The best shape of cluster for the t–J–V model on the anisotropic triangular lattice at n = 4/5

Spin-½ electrons move on an infinite two-dimensional lattice, and the operators c are projected so that no site is doubly occupied. The bond vectors, in the lattice basis, are of two types:
  α (sides): (1,0), (0,1), with t = 1, V = 1, J = 1.5
  β (one diagonal): (1,1), with t = 0.5, V = 0.5, J = 0.38
Each site has six bonds.

  H = Σ_bonds [−t T_ij + V n_i n_j + J(S_i·S_j − (1/4) n_i n_j)],

with T_ij = Σ_σ (c†_iσ c_jσ + h.c.), n_i = n_i↑ + n_i↓ and S_i the spin at i. There are n = 4/5 electrons per site, and e is the ground-state energy per site.

Which of these clusters of eight sites gives the highest lower bound on e? Sites are named by position, so 10 is the site at (1,0).
  (a) 03 10 11 12 13 22 33 44
  (b) 00 01 11 21 23 32 33 44
  (c) 03 04 10 11 12 13 22 32
  (d) 01 10 11 12 22 33 44 55
  (e) 00 02 11 12 13 22 33 44
  (f) 01 02 10 11 12 13 22 23
  (g) 00 01 02 03 10 11 12 13
  (h) 00 01 02 10 11 12 20 21
  (i) 00 01 02 10 11 12 21 22

Bounds are rounded outwards (lower ones down, upper ones up). Gaps come from the printed numbers.

Averaging a ground state over the lattice's symmetries keeps its energy and gives equivalent terms equal means. So if a cluster operator h has the same total coefficient, for each type of term, as one cell of H − μ Σ n_i, then e − 0.8μ = ⟨h⟩, which is at least the lowest level λ of h over all sectors of particle number and Sᶻ. Each bound has its own best μ, and a cluster's means refer to a mixture of the lowest states of h with the right density. A cell has two α bonds and one β bond, so with the sites numbered as listed, equal weights are:
cluster | bonds | shape | weight of a bond (α, β) | of a site
(a) | α 15 23 34 45 46, β 36 67 78 | triangle, five dangling sites | 2/5, 1/3 | 1/8
(b) | α 12 23 34 57 67, β 13 46 78 | triangle, five dangling sites | 2/5, 1/3 | 1/8
(c) | α 12 16 34 45 56 57 78, β 47 | triangle, five dangling sites | 2/7, 1 | 1/8
(d) | α 13 23 34 45, β 14 35 56 67 78 | two triangles, four dangling sites | 1/2, 1/5 | 1/8
(e) | α 24 34 45 46, β 13 25 36 67 78 | two triangles, three dangling sites | 1/2, 1/5 | 1/8
(f) | α 12 14 25 34 45 56 57 68 78, β 15 26 47 58 | six triangles, one dangling site | 2/9, 1/4 | 1/8
(g) | α 12 15 23 26 34 37 48 56 67 78, β 16 27 38 | six triangles | 1/5, 1/3 | 1/8
(h) | α 12 14 23 25 36 45 47 56 58 78, β 15 26 48 | six triangles | 1/5, 1/3 | 1/8
(i) | α 12 14 23 25 36 45 56 57 68 78, β 15 26 47 58 | seven triangles | 1/5, 1/4 | 1/8

Upper bounds come from trial states. Uncorrelated sites, filled at random, have energy 1.0592. A Fermi sea with one fixed spin direction on each site in a tripled cell (a net spin of 0.07 per site, densities that differ by up to 0.30 on equivalent sites) gives e ≤ 0.3853. Separate strips holding 5/6 of the bonds, in matrix-product states of bond dimension 120, give e ≤ 0.0124. A gap is the distance from a lower bound to 0.0124, relative to the energy 1.0592 − 0.0124 = 1.0468 gained over the uncorrelated sites.

Each bound is at its best μ. N lists the particle numbers in one optimal mixture, with uncertified probabilities.
cluster | equal weights | optimized weights | gap | N | seconds
(a) | −1.0426 | −0.6527 | 64% | 6 (0.60), 7 (0.40) | 2
(b) | −1.0661 | −0.8441 | 82% | 6 (0.60), 7 (0.40) | 1
(c) | −1.0569 | −0.6441 | 63% | 6 (0.60), 7 (0.40) | 0.7
(d) | −1.0869 | −0.5843 | 57% | 5 (0.05), 6 (0.50), 7 (0.45) | 4
(e) | −0.9453 | −0.5108 | 50% | 6 (0.596), 7 (0.402), others (0.002) | 1
(f) | −0.6192 | −0.3157 | 31% | 6 (0.60), 7 (0.40) | 2
(g) | −0.5462 | −0.3873 | 38% | 6 (0.60), 7 (0.40) | 0.5
(h) | −0.5412 | −0.3152 | 31% | 5 (0.01), 6 (0.58), 7 (0.41) | 0.6
(i) | −0.5453 | −0.3067 | 30% | 6 (0.60), 7 (0.40) | 0.8

Cluster (i) is best after optimization, while with equal weights (h) is best. Here a cluster with more bonds always gives the better optimized bound. Reweighting helps (d) most, by 0.5026.

The weights of (b), at μ = 5.09, round to
  h = −0.24 T_12 − 0.4 T_23 − 0.97 T_34 − 0.1 T_57 − 0.29 T_67 − 0.27 T_13 − 0.17 T_46 − 0.06 T_78 + 0.48 S_1·S_2 + 1.21 S_2·S_3 + 1.1 S_3·S_4 + 0.1 S_5·S_7 + 0.11 S_6·S_7 + 0.48 S_1·S_3 − 0.1 S_4·S_6 + 0.28 n_1 n_2 + 0.68 n_2 n_3 + 0.37 n_3 n_4 − 0.11 n_5 n_7 + 0.03 n_6 n_7 − 0.41 n_1 n_3 + 0.855 n_4 n_6 − 0.04 n_7 n_8 − 0.11 n_1 − 1.05 n_2 − 1.03 n_3 − 1.66 n_4 + 0.06 n_5 − 1.15 n_6 − 0.17 n_7 + 0.02 n_8.
With 0, 1, 2, … electrons the lowest levels are about 0.00, −2.44, −3.83, −4.61, −4.82, −4.911, −4.920, −4.919, −4.85. The proved minimum gives e ≥ −4.9197 + 5.09 × 0.8 = −0.8477. A separate certificate, not shown, has less rounded coefficients, and its own minimum over all particle numbers gives −0.8441.

The weights of (h), at μ = 4.31, round to
  h = −0.22(T_12 + T_14)/2 − 0.28(T_23 + T_47)/2 − 0.56(T_25 + T_45)/2 − 0.27(T_36 + T_78)/2 − 0.67(T_56 + T_58)/2 − 0.35 T_15 − 0.15(T_26 + T_48)/2 + 0.3(S_1·S_2 + S_1·S_4)/2 + 0.16(S_2·S_3 + S_4·S_7)/2 + 1.25(S_2·S_5 + S_4·S_5)/2 + 0.06(S_3·S_6 + S_7·S_8)/2 + 1.23(S_5·S_6 + S_5·S_8)/2 + 0.33 S_1·S_5 + 0.05(S_2·S_6 + S_4·S_8)/2 + 0.09(n_1 n_2 + n_1 n_4)/2 + 0.01(n_2 n_3 + n_4 n_7)/2 + 0.54(n_2 n_5 + n_4 n_5)/2 + 0.1(n_3 n_6 + n_7 n_8)/2 + 0.51(n_5 n_6 + n_5 n_8)/2 + 0.16 n_1 n_5 + 0.245(n_2 n_6 + n_4 n_8)/2 − 0.48 n_1 − 1.16(n_2 + n_4)/2 − 0.23(n_3 + n_7)/2 − 1.35 n_5 − 1.09(n_6 + n_8)/2.
The levels are about 0.00, −1.81, −2.82, −3.29, −3.57, −3.761, −3.763, −3.765, −3.70. The proved minimum gives e ≥ −3.7649 + 4.31 × 0.8 = −0.3169. A separate certificate with less rounded coefficients gives −0.3152.

For (i), at μ = 3.87, h is the sum over rows of the coefficient times the average of the operators.
operators | equal share | mean at equal shares (uncertified) | optimized coefficient, rounded
T_ij on α bonds, total −2:
  T_12, T_68 | 1/5 | 0.20 | −0.17
  T_14, T_78 | 1/5 | 0.18 | −0.15
  T_23, T_36 | 1/5 | 0.27 | −0.23
  T_25, T_56 | 1/5 | 0.32 | −0.81
  T_45, T_57 | 1/5 | 0.43 | −0.64
T_ij on β bonds, total −0.5:
  T_15, T_58 | 1/2 | 0.40 | −0.46
  T_26 | 1/4 | 0.34 | −0.05
  T_47 | 1/4 | 0.08 | 0.01
S_i·S_j on α bonds, total 3:
  S_1·S_2, S_6·S_8 | 1/5 | −0.20 | 0.1
  S_1·S_4, S_7·S_8 | 1/5 | −0.50 | 0.04
  S_2·S_3, S_3·S_6 | 1/5 | −0.34 | 0.12
  S_2·S_5, S_5·S_6 | 1/5 | −0.05 | 1.42
  S_4·S_5, S_5·S_7 | 1/5 | −0.08 | 1.32
n_i n_j on α bonds, total 1.25:
  n_1 n_2, n_6 n_8 | 1/5 | 0.68 | 0.12
  n_1 n_4, n_7 n_8 | 1/5 | 0.79 | 0.1
  n_2 n_3, n_3 n_6 | 1/5 | 0.67 | 0.17
  n_2 n_5, n_5 n_6 | 1/5 | 0.28 | 0.58
  n_4 n_5, n_5 n_7 | 1/5 | 0.30 | 0.28
S_i·S_j on β bonds, total 0.38:
  S_1·S_5, S_5·S_8 | 1/2 | −0.04 | 0.33
  S_2·S_6 | 1/4 | 0.01 | −0.02
  S_4·S_7 | 1/4 | −0.04 | 0.07
n_i n_j on β bonds, total 0.405:
  n_1 n_5, n_5 n_8 | 1/2 | 0.31 | 0.36
  n_2 n_6 | 1/4 | 0.56 | 0.155
  n_4 n_7 | 1/4 | 0.79 | −0.11
n_i, total −3.87:
  n_1, n_8 | 1/4 | 0.89 | −0.76
  n_2, n_6 | 1/4 | 0.77 | −1.34
  n_3 | 1/8 | 0.90 | −0.2
  n_4, n_7 | 1/4 | 0.89 | −0.19
  n_5 | 1/8 | 0.40 | −1.38
The levels are about 0.00, −1.88, −2.86, −3.14, −3.31, −3.394, −3.404, −3.402, −3.30. The proved minimum gives e ≥ −3.4044 + 3.87 × 0.8 = −0.3084. A separate certificate with less rounded coefficients gives −0.3067. Equal weights let ⟨n_1 n_4⟩ exceed ⟨n_2 n_5⟩ by 0.51, and the optimum brings both to about 0.62.

The gap 0.3191 of (i) splits among the terms of H by the difference of their uncertified means:
term | coefficient per site | mean in the bound | in the best trial state | part of the gap
T_ij on α bonds | −2 | 0.2671 | 0.2073 | 0.120
T_ij on β bonds | −0.5 | 0.2685 | 0.1500 | 0.059
S_i·S_j on α bonds | 3 | −0.2213 | −0.1790 | 0.127
n_i n_j on α bonds | 1.25 | 0.6181 | 0.6258 | 0.010
S_i·S_j on β bonds | 0.38 | 0.0163 | 0.0123 | −0.002
n_i n_j on β bonds | 0.405 | 0.6102 | 0.6221 | 0.005

Two shapes can share H, each adding its own λ. Pairing (i) with (h) gives −0.3044, and pairing it with (a), (b), (c), (d), (e), (f) or (g) gains nothing at this precision.

Result: −0.3044 ≤ e ≤ 0.0124, a gap of 30%. The lower bound comes from pairing (i) with (h), by a separate certificate that is not shown. The best mean-field energy found, 0.3853, is too high by 0.3729 to 0.6897.

With J and V set to zero, the optimized bounds become (a) −0.9265, (b) −0.9508, (c) −0.9306, (d) −0.9081, (e) −0.9176, (f) −0.7602, (g) −0.7746, (h) −0.7752 and (i) −0.7507, so the lead is unchanged.